A bulk donor with spin–orbit coupling along one axis, in a Zeeman field

In effective atomic units, H = ½p² + σ_yp_z − 0.05σ_z − 1/r, with Pauli matrices σ. Enclose E, the lowest level with L_z = m = 1 and odd parity under z → −z combined with σ_z, in the 3D continuum.

Bounds, including intermediate ones, are rounded outwards (lower ones down, upper ones up). Gaps and percentages come from the printed numbers.

Without the attraction, H₀ has the lowest band ½p² − √(p_z² + 0.05²). At its minimum the spin makes an angle with the field whose cosine is 0.05, and the energy is E₀ = −1²/2 − 0.05²/2 = −0.50125.

Absorbing the coupling into a matrix gauge field costs at most 1/2, so the diamagnetic inequality at m = 1 gives E ≥ −0.125 − 0.5 − 0.05 = −0.675. Giving 0.165p² to the attraction puts its lowest level in this sector, n = 2, at −0.125/0.33. Then the band of H₀ − 0.165p² starts at −1²/1.34 − 0.67·0.05²/2 ≥ −0.7472. Together, E ≥ −1.1260. From above, the trial function r e^(−λr) with nℓ, spin = 2p, ↓ has ⟨H⟩ = 0.5λ² − 0.5λ + 0.05, and λ = 0.5 gives E ≤ −0.075.

To prove E ≥ ε, show that H − ε has no negative eigenvalue. For a share t of the kinetic energy, write H − ε = [t(p² + λ²)/2 − 1/r] + W. The bracket is diagonal in the Sturmians, which are Coulomb functions with the common exponent λ and ⟨1/r⟩ = 1. Its entries are tλn − 1, with n = radial nodes + ℓ + 1, so only the first few are negative. If W ≥ 0, then W ≥ WP(PWP)⁻¹PW for any projector P (Aronszajn), and with P on a few Sturmians that leaves a finite matrix. For one function φ, with w = ⟨s, Wφ⟩ on each Sturmian s, the determinant changes sign, so that one negative eigenvalue is lifted, if ⟨φ, Wφ⟩ + Σw²/(tλn − 1) < 0. Sturmians left out of a table have w = 0.

Take t = 0.28, λ = 1.3 and ε = −0.94. Then the band of H₀ − 0.14p² starts at −1²/1.44 − 0.72·0.05²/2 ≥ −0.69535. That is at least ε + tλ²/2 = −0.7034, so W ≥ 0. For the single Sturmian φ with nℓ, spin = 2p, ↓,
  Wφ = [1.872/r + 0.095 + σ_yp_z − 0.05σ_z]φ.
The table has each operator's element between s and φ at λ = 1. By scaling, w is their sum with the weights 0.095/1.3 ≈ 0.073077, 1 and −0.05/1.3 ≈ −0.038462, plus 1.872 for s = φ.
s (nℓ, spin) | overlap | σ_yp_z | σ_z | w | tλn − 1 | w²/(tλn − 1)
2p, ↓ | 2 | 0 | −2 | 2.095 | −0.272 | −16.14
3p, ↓ | −1 | 0 | 1 | −0.1115 | 0.092 | 0.1351
3d, ↑ | 0 | 1 | 0 | 1.000 | 0.092 | 10.87
The last column and ⟨φ, Wφ⟩ = 2.095 add up to −3.0 < 0. That lifts the bracket's only negative entry, so E ≥ −0.94.

Now P takes all Sturmians with n ≤ N. The upper bound is Rayleigh–Ritz's in the same shells, with its own λ, and both are checked in interval arithmetic.
N | functions | λ | t | lower | upper | gap/binding | seconds, given λ
2 | 1 | 1.4 | 0.26 | −0.94 | −0.07 | 7.0 | 0.01
3 | 3 | 1.3 | 0.22 | −0.83 | −0.34 | 3.9 | 0.009
4 | 6 | 1.3 | 0.18 | −0.77 | −0.47 | 2.4 | 0.01
6 | 15 | 1.3 | 0.14 | −0.701 | −0.577 | 0.99 | 0.01
8 | 28 | 1.3 | 0.11 | −0.659 | −0.610 | 0.39 | 0.01
11 | 55 | 1 | 0.122 | −0.6324 | −0.6231 | 0.075 | 0.02
15 | 105 | 1.2 | 0.098 | −0.62626 | −0.62572 | 0.0043 | 0.02
21 | 210 | 1.2 | 0.097 | −0.6259283 | −0.6259225 | 4.7e-5 | 0.05
29 | 406 | 1.2 | 0.097 | −0.6259251110 | −0.6259251019 | 7.3e-8 | 0.2
The binding energy obeys 0.1246751019 ≤ E₀ − E ≤ 0.1246751110, and relative gaps use its lower end. The earlier lower bounds fall short of the best upper one by 39% (diamagnetic inequality), 401% (shared kinetic energy) and 252% (one-function projection).

Perturbation theory from −1/8 adds 0.05 at first order, and −0.5 (ℓ = 2) at second order. Its total, −0.5750, is above the best upper bound by 41% of the binding energy.

Keeping only the lowest angular momenta, at N = 21 and the same λ, with t searched afresh:
max ℓ | its weight in ψ at N = 29 (uncertified) | lower | upper
1 | 0.0675 | −0.94 | −0.07
2 | 0.1765 | −0.84 | −0.34
3 | 0.1926 | −0.78 | −0.48
4 | 0.1937 | −0.726 | −0.548
5 | 0.1340 | −0.698 | −0.583

The best Ritz function's moments (uncertified), with the first trial's in brackets, are ⟨1/r⟩ ≈ 0.248 (0.250), ⟨r⟩ ≈ 5.02 (5.00), ⟨σ_yp_z⟩ ≈ −0.999 (0) and ⟨σ_z⟩ ≈ 0.0450 (−1.00).

Varying the Zeeman field:
Zeeman field | E₀ | binding at least | at most
0 | −0.5 | 0.12499 | 0.12501
0.025 | −0.5003 | 0.12481 | 0.12482
0.05 | −0.50125 | 0.12467 | 0.12468
0.1 | −0.505 | 0.12449 | 0.12450
0.2 | −0.52 | 0.12450 | 0.12451

The sector's lowest level of H + gσ_z is concave in g, and its slope is the mean ⟨σ_z⟩. So the chords between lower bounds at ±g and E ≤ −0.6259251019 enclose that mean.
g | lower at g | lower at −g | mean ≥ | ≤
0.01 | −0.6255283719 | −0.6264274977 | 0.039 | 0.051
0.002 | −0.6258373081 | −0.6260171397 | 0.0438 | 0.0461
0.0002 | −0.6259161405 | −0.6259341237 | 0.04480 | 0.04511